Density-matrix bounds for bismuthine (BiH₃) as its Bi–H bonds stretch, (8e, 7o)

The model geometry is C3v, with these bond lengths in Å: each Bi–H 1.80. Angle: H1–Bi–H2 90°. From there Bi–H1, Bi–H2 and Bi–H3 are set to r = 1.5, 1.8, 2.2, 2.6, 3.1, 3.6 and 4.5 Å, the pieces moving rigidly. At each point H is the Coulomb Hamiltonian of 8 electrons in the 7 natural orbitals of a ¹A′ CASSCF/def2-SVP (core potential on Bi) solution, with 9 inner orbitals (6 a′, 3 a″) kept full. This finite model is defined by its integrals in double precision, and its lower bounds say nothing about the continuum.

Orbitals at 1.8 Å (Cs labels; main atomic weights):
1 (a′): on Bi; Bi 6s 84%, H 1s 10%
2 (a′): σ(Bi–H); Bi 6p 60%, H 1s 39%
3 (a′): σ(Bi–H1); Bi 6p 43%, H1 1s 37%
4 (a″): σ(Bi–H2, Bi–H3); H2/H3 1s 56%, Bi 6p 43%
5 (a′): σ*(Bi–H1); Bi 6p 54%, H1 1s 29%
6 (a″): σ*(Bi–H2, Bi–H3); Bi 6p 54%, H2/H3 1s 44%
7 (a′): σ*(Bi–H); H 1s 49%, Bi 6p 35%

E(r) is H's lowest singlet eigenvalue, in millihartree (mEh) from −215.250 hartree. The correlation energy will mean its depth below the restricted Hartree–Fock solution of H that is reached from Φ, the closed-shell determinant of these orbitals with most weight in that state. How do the lower bounds hold up along this path, and do MP2 or coupled cluster fall below them?

Energy bounds are rounded outwards (lower ones down, upper ones up), and MP2, CCSD and CCSD(T) energies towards E. The bounds' gaps, and the percentages that follow, come from the printed numbers.

⟨H⟩ is linear in the one- and two-electron density matrices (the moments), so its minimum under conditions that every state obeys is a lower bound, here certified in interval arithmetic. The minimizing moments are called the optimum. With annihilators a, occupations n = a†a and their total N, ⟨B†B⟩ ≥ 0 for any linear combination B of monomials aa (D), a†a† (Q) or a†a (G). For aaa (T1) or a†aa (T2), the three-electron terms cancel in ⟨B†B + BB†⟩ ≥ 0. The moments are spin-invariant, and obey the sum rules ⟨X(N − 8)⟩ = ⟨XS_z⟩ = 0 for X = 1 or a†a.

Full CI gives the trial state Ψ (¹A′), which is numerically exact, so the gaps below are the lower bounds' own slack.
r | natural occupations | weight of Φ | correlation energy | E ≤
1.5 Å | 2.00 1.98 1.97 1.97 0.03 0.03 0.02 | 0.96 | 45.1 | 40.927
1.8 Å | 2.00 1.96 1.96 1.96 0.05 0.05 0.04 | 0.94 | 60.0 | −60.803
2.2 Å | 2.00 1.91 1.90 1.90 0.10 0.10 0.10 | 0.86 | 93.0 | −10.478
2.6 Å | 2.00 1.78 1.78 1.78 0.22 0.22 0.22 | 0.70 | 146 | 71.262
3.1 Å | 2.00 1.51 1.51 1.51 0.49 0.49 0.49 | 0.41 | 244 | 136.662
3.6 Å | 2.00 1.25 1.25 1.25 0.75 0.75 0.75 | 0.19 | 356 | 157.808
4.5 Å | 2.00 1.07 1.07 1.07 0.93 0.93 0.93 | 0.09 | 490 | 163.781

Lower bounds, with each gap as a share of the correlation energy:
r | DQ | DQG | DQG+T1 | DQG+T1+T2
1.5 Å | −4.3 (100%) | 37.41 (7.8%) | 39.871 (2.3%) | 40.910 (0.038%)
1.8 Å | −97.2 (61%) | −64.25 (5.7%) | −61.894 (1.8%) | −60.826 (0.038%)
2.2 Å | −74.1 (68%) | −14.52 (4.3%) | −11.871 (1.5%) | −10.528 (0.054%)
2.6 Å | −54.8 (86%) | 65.28 (4.1%) | 68.84 (1.7%) | 71.088 (0.12%)
3.1 Å | −122 (106%) | 127.17 (3.9%) | 133.50 (1.3%) | 136.307 (0.15%)
3.6 Å | −175 (93%) | 152.68 (1.4%) | 156.714 (0.31%) | 157.635 (0.049%)
4.5 Å | −243 (83%) | 163.167 (0.13%) | 163.731 (0.010%) | 163.773 (0.0016%)
mean seconds | 0.09 | 0.2 | 0.3 | 1.9

Next is the DQG optimum, uncertified. An eigenvalue is the least value of a condition's mean square over B with coefficients of norm 1 (– if above −10⁻⁵).
r | DQG gap | largest difference from Ψ's occupations | T1 eigenvalue | T2 eigenvalue | gap closed by T1
1.5 Å | 3.517 | 0.0022 | −0.0029 | −0.0046 | 70%
1.8 Å | 3.447 | 0.0048 | −0.0035 | −0.0053 | 68%
2.2 Å | 4.042 | 0.0083 | −0.0076 | −0.012 | 66%
2.6 Å | 5.982 | 0.021 | −0.021 | −0.034 | 60%
3.1 Å | 9.492 | 0.011 | −0.042 | −0.069 | 67%
3.6 Å | 5.128 | 0.059 | −0.064 | −0.11 | 79%
4.5 Å | 0.614 | 0.030 | −0.076 | −0.13 | 92%

At 1.8 Å, Ψ has the leading weights |2222000⟩ 0.937, |2112101⟩ 0.0078, |2121011⟩ 0.0078 (digits are occupations of that point's natural orbitals, in order). The DQG optimum violates T1, for example on orbitals 2 [σ(Bi–H)], 3 [σ(Bi–H1)], 4 [σ(Bi–H2, Bi–H3)], 5 [σ*(Bi–H1)], 6 [σ*(Bi–H2, Bi–H3)] and 7 [σ*(Bi–H)]. Take B₁ = a₆↑a₃↑a₂↑, B₂ = a₅↑a₄↑a₂↑ and B₃ = a₇↑a₄↑a₂↑ (braces are anticommutators).
rounded mean of | Ψ | DQG
{B₁†, B₁} = n₂↑n₃↑n₆↑ + (1−n₂↑)(1−n₃↑)(1−n₆↑) = 1 − n₂↑ − n₃↑ − n₆↑ + n₂↑n₃↑ + n₂↑n₆↑ + n₃↑n₆↑ | 0.0129 | 0.0133
{B₂†, B₂} = n₂↑n₄↑n₅↑ + (1−n₂↑)(1−n₄↑)(1−n₅↑) | 0.0129 | 0.0133
{B₃†, B₃} = n₂↑n₄↑n₇↑ + (1−n₂↑)(1−n₄↑)(1−n₇↑) | 0.0064 | 0.0038
{B₁†, B₂} = [n₂↑ + (1−n₂↑)]a†₃↑a†₆↑a₅↑a₄↑ = a†₃↑a†₆↑a₅↑a₄↑ | 0.0053 | 0.0078
{B₁†, B₃} = [n₂↑ + (1−n₂↑)]a†₃↑a†₆↑a₇↑a₄↑ = a†₃↑a†₆↑a₇↑a₄↑ | 0.0045 | 0.0042
{B₂†, B₃} = [n₂↑n₄↑ − (1−n₂↑)(1−n₄↑)]a†₅↑a₇↑ = −(1 − n₂↑ − n₄↑)a†₅↑a₇↑ | −0.0045 | −0.0042
For B = B₁ − B₂ − 2B₃, the last column gives ⟨B†B + BB†⟩ = 0.0133 + 0.0133 + 4×0.0038 − 2×0.0078 − 4×0.0042 − 4×0.0042 = −0.0074, against 0.0048 in Ψ. Alone, this 3×3 block gives E ≥ −64.21, closing 1.2% of the gap.

That optimum also violates T2, for example on orbitals 5 [σ*(Bi–H1)], 6 [σ*(Bi–H2, Bi–H3)] and 7 [σ*(Bi–H)]. Take B₁ = a†₆↓a₇↑a₅↑, B₂ = a†₅↓a₇↑a₆↑ and B₃ = a†₇↓a₆↑a₅↑.
rounded mean of | Ψ | DQG
{B₁†, B₁} = n₅↑(1−n₆↓)n₇↑ + (1−n₅↑)n₆↓(1−n₇↑) = n₆↓ − n₅↑n₆↓ + n₅↑n₇↑ − n₆↓n₇↑ | 0.0128 | 0.0142
{B₂†, B₂} = (1−n₅↓)n₆↑n₇↑ + n₅↓(1−n₆↑)(1−n₇↑) | 0.0128 | 0.0142
{B₃†, B₃} = n₅↑n₆↑(1−n₇↓) + (1−n₅↑)(1−n₆↑)n₇↓ | 0.0066 | 0.0057
{B₁†, B₂} = −[n₇↑ + (1−n₇↑)]a†₅↑a†₅↓a₆↓a₆↑ = −a†₅↑a†₅↓a₆↓a₆↑ | −0.0054 | −0.0053
{B₁†, B₃} = −[n₅↑ + (1−n₅↑)]a†₇↑a†₇↓a₆↓a₆↑ = −a†₇↑a†₇↓a₆↓a₆↑ | −0.0071 | −0.0093
{B₂†, B₃} = [n₆↑ + (1−n₆↑)]a†₇↑a†₇↓a₅↓a₅↑ = a†₇↑a†₇↓a₅↓a₅↑ | 0.0071 | 0.0093
For B = B₁ − B₂ + 2B₃, the last column gives ⟨B†B + BB†⟩ = 0.0142 + 0.0142 + 4×0.0057 + 2×0.0053 − 4×0.0093 − 4×0.0093 = −0.0126, against 0.0060 in Ψ. Alone, this 3×3 block gives E ≥ −64.23, closing 0.6% of the gap.

At 3.1 Å, where the DQG gap is largest in mEh, Ψ has the leading weights |2222000⟩ 0.410, |2112101⟩ 0.086, |2121011⟩ 0.086. The DQG optimum violates T2, for example on orbitals 3 [σ(Bi–H1)], 5 [σ*(Bi–H1)], 6 [σ*(Bi–H2, Bi–H3)] and 7 [σ*(Bi–H)]. Take B₁ = a†₅↓a₇↑a₃↓, B₂ = a†₆↓a₆↑a₃↓ and B₃ = a†₇↓a₅↑a₃↓.
rounded mean of | Ψ | DQG
{B₁†, B₁} = n₃↓(1−n₅↓)n₇↑ + (1−n₃↓)n₅↓(1−n₇↑) = n₅↓ − n₃↓n₅↓ + n₃↓n₇↑ − n₅↓n₇↑ | 0.230 | 0.220
{B₂†, B₂} = n₃↓n₆↑(1−n₆↓) + (1−n₃↓)(1−n₆↑)n₆↓ | 0.119 | 0.101
{B₃†, B₃} = n₃↓n₅↑(1−n₇↓) + (1−n₃↓)(1−n₅↑)n₇↓ | 0.038 | 0.011
{B₁†, B₂} = −[n₃↓ + (1−n₃↓)]a†₆↓a†₇↑a₆↑a₅↓ = −a†₆↓a†₇↑a₆↑a₅↓ | −0.027 | −0.034
{B₁†, B₃} = −[n₃↓ + (1−n₃↓)]a†₇↑a†₇↓a₅↓a₅↑ = −a†₇↑a†₇↓a₅↓a₅↑ | −0.038 | −0.055
{B₂†, B₃} = −[n₃↓ + (1−n₃↓)]a†₆↑a†₇↓a₆↓a₅↑ = −a†₆↑a†₇↓a₆↓a₅↑ | −0.027 | −0.034
For B = B₁ + B₂ + 3B₃, the last column gives ⟨B†B + BB†⟩ = 0.220 + 0.101 + 9×0.011 − 2×0.034 − 6×0.055 − 6×0.034 = −0.182, against 0.247 in Ψ. Alone, this 3×3 block gives E ≥ 127.32, closing 1.6% of the gap.

That optimum also violates T1, for example on orbitals 3 [σ(Bi–H1)], 5 [σ*(Bi–H1)] and 7 [σ*(Bi–H)]. Take B₁ = a₇↓a₇↑a₃↑ and B₂ = a₅↓a₅↑a₃↑.
rounded mean of | Ψ | DQG
{B₁†, B₁} = n₃↑n₇↑n₇↓ + (1−n₃↑)(1−n₇↑)(1−n₇↓) = 1 − n₃↑ − n₇↑ − n₇↓ + n₃↑n₇↑ + n₃↑n₇↓ + n₇↑n₇↓ | 0.194 | 0.188
{B₂†, B₂} = n₃↑n₅↑n₅↓ + (1−n₃↑)(1−n₅↑)(1−n₅↓) | 0.020 | 0.001
{B₁†, B₂} = [n₃↑ + (1−n₃↑)]a†₇↑a†₇↓a₅↓a₅↑ = a†₇↑a†₇↓a₅↓a₅↑ | 0.038 | 0.055
In the last column the cross term's size exceeds the Cauchy–Schwarz limit √(0.188×0.001) = 0.014. For B = B₁ − 3B₂, ⟨B†B + BB†⟩ = 0.188 + 9×0.001 − 6×0.055 = −0.133, against 0.146 in Ψ. Alone, this 2×2 block gives E ≥ 127.30, closing 1.4% of the gap.

At 4.5 Å, Ψ has the leading weights |2112101⟩ 0.092, |2121011⟩ 0.092, |2211110⟩ 0.091. The DQG optimum violates T2, for example on orbitals 3 [σ(Bi–H1)], 5 [σ*(Bi–H1)], 6 [σ*(Bi–H2, Bi–H3)] and 7 [σ*(Bi–H)]. Take B₁ = a†₅↓a₇↑a₃↓, B₂ = a†₆↓a₆↑a₃↓ and B₃ = a†₇↓a₅↑a₃↓.
rounded mean of | Ψ | DQG
{B₁†, B₁} = n₃↓(1−n₅↓)n₇↑ + (1−n₃↓)n₅↓(1−n₇↑) = n₅↓ − n₃↓n₅↓ + n₃↓n₇↑ − n₅↓n₇↑ | 0.385 | 0.299
{B₂†, B₂} = n₃↓n₆↑(1−n₆↓) + (1−n₃↓)(1−n₆↑)n₆↓ | 0.219 | 0.140
{B₃†, B₃} = n₃↓n₅↑(1−n₇↓) + (1−n₃↓)(1−n₅↑)n₇↓ | 0.054 | 0.014
{B₁†, B₂} = −[n₃↓ + (1−n₃↓)]a†₆↓a†₇↑a₆↑a₅↓ = −a†₆↓a†₇↑a₆↑a₅↓ | 0.001 | 0.057
{B₁†, B₃} = −[n₃↓ + (1−n₃↓)]a†₇↑a†₇↓a₅↓a₅↑ = −a†₇↑a†₇↓a₅↓a₅↑ | −0.002 | −0.083
{B₂†, B₃} = −[n₃↓ + (1−n₃↓)]a†₆↑a†₇↓a₆↓a₅↑ = −a†₆↑a†₇↓a₆↓a₅↑ | 0.001 | 0.057
For B = B₁ − B₂ + 2B₃, the last column gives ⟨B†B + BB†⟩ = 0.299 + 0.140 + 4×0.014 − 2×0.057 − 4×0.083 − 4×0.057 = −0.179, against 0.806 in Ψ. Alone, this 3×3 block, the better of two tried, gives E ≥ 163.197, closing 4.9% of the gap.

MP2, CCSD (iterated from the CISD amplitudes) and CCSD(T) are floating-point values for the same H, on the restricted Hartree–Fock solution that Φ relaxes to. A value below a lower bound is marked with the first rung that shows it. A – means that the method was not run, the reference being too poor, or did not converge. Unmarked values lie above E.
r | HOMO–LUMO gap (hartree) | MP2 | CCSD | CCSD(T)
1.5 Å | 0.75 | 55.5 | 40.993 | 40.943
1.8 Å | 0.63 | −38.6 | −60.712 | −60.785
2.2 Å | 0.49 | 29.1 | −10.419 | −10.536 < DQG+T1+T2
2.6 Å | 0.38 | 139.1 | 70.44 < DQG+T1+T2 | 70.21 < DQG+T1+T2
3.1 Å | 0.28 | 253.9 | 104.9 < DQG | 104.1 < DQG
3.6 Å | 0.21 | 314.5 | 33.2 < DQG | 31.4 < DQG
4.5 Å | 0.10 | 338.0 | – | –
CCSD(T) is below this H's exact energy at 2.2 Å, 2.6 Å, 3.1 Å and 3.6 Å, at 3.6 Å by at least 157.635 − 31.4 = 126.235 mEh (35% of the correlation energy). CCSD is below this H's exact energy at 2.6 Å, 3.1 Å and 3.6 Å, at 3.6 Å by at least 157.635 − 33.2 = 124.435 mEh (35% of the correlation energy).

One point's lower bound and another's upper bound enclose E(4.5 Å) − E(1.8 Å), which the trial energies put at 224.584.
conditions | at least | at most | width over that
DQG | 163.167 − (−60.803) = 223.97 | 163.781 − (−64.25) = 228.031 | 1.8%
DQG+T1 | 163.731 − (−60.803) = 224.534 | 163.781 − (−61.894) = 225.675 | 0.51%
DQG+T1+T2 | 163.773 − (−60.803) = 224.576 | 163.781 − (−60.826) = 224.607 | 0.014%
DQG proves that 1.8 Å is the lowest of these points in this orbital space, whereas DQ cannot rule out 2.2 Å, 3.1 Å, 3.6 Å or 4.5 Å.